13 repelling beads joined by 24 springs

Classical beads a to m move in three dimensions. Each of the springs ab, ad, al, am, bc, be, bi, cd, ck, de, di, ef, el, fg, fj, gh, gk, gm, hi, hj, hl, jk, jm, kl has the energy r²/2, and each of the 78 pairs of beads adds 1/r, r being their distance. Springs can cross. Enclose the lowest energy E₀.

Bounds are rounded outwards (lower ones down, upper ones up), the best c down, and energies in other dimensions up. Unless stated otherwise, gaps come from the printed bounds, and shares of the gap are rounded so that they add up.

For any w > 0, 1/r ≥ m(w) − wr²/2 with m = (3/2)w^(1/3), and equality at w = 1/r³. Giving each pair a weight w leaves Σ m(w) plus a quadratic form in the positions, with the matrix Ω = L − L(w), where L is the springs' graph Laplacian and L(w) that of the weights. So Ω ⪰ 0 proves E₀ ≥ Σ m(w).

Equal weights. The degrees are 4, 4, 3, 4, 4, 3, 4, 4, 3, 4, 4, 4, 3, and det(λ − L) = λ(λ − 4)²(λ² − 7λ + 11)²(λ³ − 11λ² + 31λ − 24)(λ³ − 15λ² + 71λ − 104). Its lowest nonzero root, 1.3126, must cover the eigenvalue 13w of L(w), so w = 0.1009 (rounded down) and E₀ ≥ 54.46.

Paths. There are 24, 42, 12 pairs at graph distances D = 1, 2, 3. Try w = c/D³. By Cauchy–Schwarz a pair's r² is at most D times the sum of r² along a shortest path, so it loads each spring there by c/D², shared equally among such paths. The loads, divided by c, are
am ck ef hi: 1 + 5/4 + 3/9 = 2.5833
al el hl kl: 1 + (13/3)/4 + (2/5)/9 = 2.1278
ab ad be de gh gk hj jk: 1 + (37/12)/4 + (7/5)/9 = 1.9264
bc bi cd di fg fj gm jm: 1 + (11/4)/4 + (7/5)/9 = 1.8431
Loads up to 1 keep Ω ⪰ 0, so c ≈ 0.3871. The unrounded c gives m ≈ 1.0932, 0.5466, 0.3644 and E₀ ≥ 53.56. Testing Ω directly allows c = 0.5528, for 60.32.

Free weights. E is convex in the Gram matrix of the beads, so its minimum in 12 dimensions is easy to find, and its unrounded distances give the best w, here rounded down.
pairs | D | r | w | m | r in 3D
ab ad be de gh gk hj jk | 1 | 1.337 | 0.418 | 1.1215 | 1.08–1.71
al el hl kl | 1 | 1.290 | 0.466 | 1.1629 | 1.10
am ck ef hi | 1 | 1.620 | 0.235 | 0.9257 | 1.70
bc bi cd di fg fj gm jm | 1 | 1.281 | 0.475 | 1.1704 | 1.26
ac ai ce ei fh fk hm km | 2 | 1.764 | 0.182 | 0.8501 | 1.64
ae hk | 2 | 1.567 | 0.259 | 0.9561 | 1.95
ag aj bh bk dh dk eg ej | 2 | 2.168 | 0.0981 | 0.6918 | 2.24
ah ak eh ek | 2 | 1.894 | 0.147 | 0.7916 | 1.72
bd gj | 2 | 1.078 | 0.798 | 1.3913 | 0.90
bf bm cg cj df dm gi ij | 2 | 2.627 | 0.0551 | 0.5708 | 2.72–3.07
bl dl gl jl | 2 | 1.691 | 0.206 | 0.8859 | 1.52
ci fm | 2 | 1.886 | 0.149 | 0.7952 | 2.28
cl fl il lm | 2 | 1.819 | 0.166 | 0.8244 | 1.64
af ch em ik | 3 | 2.362 | 0.0758 | 0.6348 | 2.71
bg bj dg dj | 3 | 2.702 | 0.0506 | 0.5548 | 2.97
cf cm fi im | 3 | 2.721 | 0.0496 | 0.5511 | 2.86
Ω has the diagonal 1.274, 0.802, 0.851, 0.802, 1.274, 0.851, 0.802, 1.274, 0.851, 0.802, 1.274, 0.648, 0.851, and exact elimination finds only the positive pivots 1.27, 0.537, 0.461, 0.009, 0.695, 0.207, 0.01, 0.02, 0.003, 0.006, 0.006, 0.002. So E₀ ≥ 66.84. Weights of 14 digits (0.02 s) give 66.87, and with the best of 150 descents in 3D,
66.87 ≤ E₀ ≤ 68.04.

Relative to the upper bound, the gap is 20% with equal weights, 21% with paths, 11% with the best c and 1.7% with free weights. The relaxed optimum spans 7 dimensions (numerically), with Σx² = 12.3, 3.01, 3.01, 2.43, 0.951, 0.581, 0.581 along its principal axes. The trial has Σx² = 15.0, 4.92, 4.92. Of the gap, from unrounded values, 1.5% is the quadratic form Ω, and the tangents lose 98.5%, led by the rows of ab (42.9%), al (9.4%) and ae (8.7%). The best energies found in 1D (92.65) and in 2D (70.86) obey the same bound.